A sum of squares for the Majorana–Hubbard model on an infinite chain of linked squares

The γᵢ are Hermitian, with γᵢγⱼ + γⱼγᵢ = 2δᵢⱼ, and both fermion parities are allowed. A string is a Hermitian product such as iγ₁γ₂, and squares to 1. H is the sum of h over all shifts of the site numbers by multiples of 4. Enclose the ground-state energy per cell, e₀, for
  (a) h = −2iγ₁γ₂ − 2iγ₁γ₃ + 2iγ₂γ₄ + 2iγ₃γ₄ + iγ₄γ₅ + 2γ₁γ₂γ₃γ₄
  (b) h = 3iγ₁γ₂ + 3iγ₁γ₃ + 3iγ₂γ₄ + 3iγ₃γ₄ + 3iγ₄γ₅ − γ₁γ₂γ₃γ₄
  (c) h = −iγ₁γ₂ − iγ₁γ₃ − iγ₂γ₄ − iγ₃γ₄ − iγ₄γ₅ − γ₁γ₂γ₃γ₄

Bounds are rounded outwards (lower ones down, upper ones up). Unless stated otherwise, percentages come from the rounded numbers as printed.

(a) Giving each term its own lowest eigenvalue, e₀ ≥ −11. The aim is to write the energy as a constant plus squares A†A, whose means cannot be negative. H is unchanged by shifts. Average the ground state over them, and write ≃ between operators that then have equal means. Take
  A₁ = 2 − 2iγ₁γ₂ + 2iγ₁γ₃ + 2iγ₃γ₄ + 4γ₁γ₂γ₃γ₄ + iγ₁γ₂γ₃γ₅
    A₁†A₁ = 33 − 24iγ₁γ₂ + 8iγ₁γ₃ + 24iγ₃γ₄ + 24γ₁γ₂γ₃γ₄ + 16iγ₂γ₄ + 4γ₁γ₂γ₄γ₅ + 8iγ₄γ₅
  A₂ = 1 + iγ₁γ₂ + 8iγ₄γ₅ + 8γ₄γ₇
    A₂†A₂ = 130 + 2iγ₁γ₂ + 16iγ₄γ₅ − 16γ₁γ₂γ₄γ₅ − 128iγ₅γ₇ ≃ 130 + 2iγ₁γ₂ + 16iγ₄γ₅ − 16γ₁γ₂γ₄γ₅ − 128iγ₁γ₃
Let W = 4A₁†A₁ + A₂†A₂, and compare it with the energy term by term:
operator | coefficient in W | in 48h
iγ₁γ₂ | 4·(−24) + 2 = −94 | −96
iγ₁γ₃ | 4·8 − 128 = −96 | −96
iγ₂γ₄ | 4·16 = 64 | 96
iγ₃γ₄ | 4·24 = 96 | 96
iγ₄γ₅ | 4·8 + 16 = 48 | 48
γ₁γ₂γ₃γ₄ | 4·24 = 96 | 96
γ₁γ₂γ₄γ₅ | 4·4 − 16 = 0 | 0
1 | 4·33 + 130 = 262 | 0
So 48h ≃ W − 262 − 2iγ₁γ₂ + 32iγ₂γ₄. As ⟨W⟩ ≥ 0 and no string's mean exceeds 1 in size, e₀ ≥ (−262 − 2 − 32)/48 = −37/6 ≥ −6.1667.

For an upper bound, take the state with iγ₁γ₃ = 1, iγ₂γ₄ = −1, repeated every four sites. Only products of the fixed strings have nonzero means, so ⟨iγ₁γ₂⟩ = ⟨iγ₃γ₄⟩ = ⟨iγ₄γ₅⟩ = 0, ⟨γ₁γ₂γ₃γ₄⟩ = −1. This gives ⟨h⟩ = −2 + 2·(−1) + 2·(−1) = −6.

Hence −6.1667 ≤ e₀ ≤ −6, a gap of 2.8% of the trial energy's depth below the spectrum's mean (at 0). A ring of 16 sites gives −6.073 (uncertified). Of the unrounded lower bound's slack in that ring, in shares rounded to add up, the squares in turn hold 33%, 14%, and the leftover terms 53%.

(b) Term by term, e₀ ≥ −16. Average as before. Take
  A₁ = 5 + iγ₁γ₃ + 8iγ₄γ₅ − 3γ₁γ₄ − 2γ₄γ₆ − 6γ₄γ₇
    A₁†A₁ = 139 + 10iγ₁γ₃ + 80iγ₄γ₅ − 16γ₁γ₃γ₄γ₅ + 6iγ₃γ₄ + 48iγ₁γ₅ + 32iγ₅γ₆ + 96iγ₅γ₇ ≃ 139 + 106iγ₁γ₃ + 80iγ₄γ₅ − 16γ₁γ₃γ₄γ₅ + 6iγ₃γ₄ + 48iγ₁γ₅ + 32iγ₁γ₂
  A₂ = 8 + 6iγ₁γ₂ − iγ₁γ₃ + 8iγ₂γ₄ − 2γ₁γ₂γ₃γ₄ + 7γ₂γ₃ − 4γ₂γ₅
    A₂†A₂ = 234 + 110iγ₁γ₂ + 36iγ₁γ₃ + 132iγ₂γ₄ − 48γ₁γ₂γ₃γ₄ + 136iγ₃γ₄ − 48iγ₁γ₅ + 64iγ₄γ₅ + 16γ₁γ₃γ₄γ₅
Let W = A₁†A₁ + A₂†A₂:
operator | in W | in 48h
iγ₁γ₂ | 32 + 110 = 142 | 144
iγ₁γ₃ | 106 + 36 = 142 | 144
iγ₂γ₄ | 132 | 144
iγ₃γ₄ | 6 + 136 = 142 | 144
iγ₄γ₅ | 80 + 64 = 144 | 144
γ₁γ₂γ₃γ₄ | −48 | −48
γ₁γ₃γ₄γ₅ | −16 + 16 = 0 | 0
iγ₁γ₅ | 48 − 48 = 0 | 0
1 | 139 + 234 = 373 | 0
So 48h ≃ W − 373 + 2iγ₁γ₂ + 2iγ₁γ₃ + 12iγ₂γ₄ + 2iγ₃γ₄. Thus e₀ ≥ (−373 − 2 − 2 − 12 − 2)/48 = −391/48 ≥ −8.1459.

For an upper bound, start from the uniform mixture with iγ₁γ₂ = −1, γ₁γ₂γ₃γ₄ = 1, repeated every four sites. With c = cos θ and s = sin θ, U = exp(iθG/2) has U†PU = cP + i·sPG if P anticommutes with G. Apply U, with all its repeats, in turn for
  G = iγ₁γ₄, c₁ = 3/5, s₁ = −4/5
  G = iγ₂γ₃, c₂ = 4/5, s₂ = 3/5
Only products of the fixed strings have nonzero means in the starting state, so ⟨iγ₁γ₂⟩ = −c₁c₂ − s₁s₂ = 0, ⟨iγ₁γ₃⟩ = ⟨iγ₂γ₄⟩ = s₁c₂ − c₁s₂ = −1, ⟨iγ₃γ₄⟩ = c₁c₂ + s₁s₂ = 0, ⟨iγ₄γ₅⟩ = 0, ⟨γ₁γ₂γ₃γ₄⟩ = 1. This gives ⟨h⟩ = 3·(−1) + 3·(−1) − 1 = −7.

Hence −8.1459 ≤ e₀ ≤ −7, a gap of 16% of the trial energy's depth below the spectrum's mean (at 0). A ring of 16 sites gives −7.766. The squares hold 45%, 23%, and the leftover terms 32%.

(c) Term by term, e₀ ≥ −6. Average as before. Take
  A₁ = 2 − 3iγ₁γ₂ − 2iγ₁γ₃ − 2iγ₃γ₄ − γ₂γ₃ − 2γ₁γ₄ − γ₃γ₅
    A₁†A₁ = 27 − 16iγ₁γ₂ + 6iγ₁γ₃ − 16iγ₃γ₄ − 16γ₁γ₂γ₃γ₄ − 16iγ₂γ₄ + 4iγ₁γ₅ − 4iγ₄γ₅ + 4γ₁γ₃γ₄γ₅
  A₂ = 3 − iγ₁γ₃ − 6iγ₄γ₅ − γ₁γ₄ − 5γ₄γ₇
    A₂†A₂ = 72 − 6iγ₁γ₃ − 36iγ₄γ₅ − 12γ₁γ₃γ₄γ₅ − 2iγ₃γ₄ − 12iγ₁γ₅ − 60iγ₅γ₇ ≃ 72 − 66iγ₁γ₃ − 36iγ₄γ₅ − 12γ₁γ₃γ₄γ₅ − 2iγ₃γ₄ − 12iγ₁γ₅
Let W = 3A₁†A₁ + A₂†A₂:
operator | in W | in 48h
iγ₁γ₂ | 3·(−16) = −48 | −48
iγ₁γ₃ | 3·6 − 66 = −48 | −48
iγ₂γ₄ | 3·(−16) = −48 | −48
iγ₃γ₄ | 3·(−16) − 2 = −50 | −48
iγ₄γ₅ | 3·(−4) − 36 = −48 | −48
γ₁γ₂γ₃γ₄ | 3·(−16) = −48 | −48
iγ₁γ₅ | 3·4 − 12 = 0 | 0
γ₁γ₃γ₄γ₅ | 3·4 − 12 = 0 | 0
1 | 3·27 + 72 = 153 | 0
So 48h ≃ W − 153 + 2iγ₃γ₄. Thus e₀ ≥ (−153 − 2)/48 = −155/48 ≥ −3.2292.

For an upper bound, start from the state with iγ₁γ₃ = iγ₂γ₄ = 1, repeated every four sites. Apply U, with all its repeats, for
  G = iγ₂γ₅, c₁ = 24/25, s₁ = −7/25
Then ⟨iγ₁γ₂⟩ = ⟨iγ₃γ₄⟩ = 0, ⟨iγ₁γ₃⟩ = ⟨iγ₂γ₄⟩ = c₁ = 24/25, ⟨iγ₄γ₅⟩ = −s₁ = 7/25, ⟨γ₁γ₂γ₃γ₄⟩ = c₁² = 576/625. This gives ⟨h⟩ = −24/25 − 24/25 − 7/25 − 576/625 = −3.1216.

Hence −3.2292 ≤ e₀ ≤ −3.1216, a gap of 3.4% of the trial energy's depth below the spectrum's mean (at 0). A ring of 16 sites gives −3.143. The squares hold 19%, 31%, and the leftover terms 50%.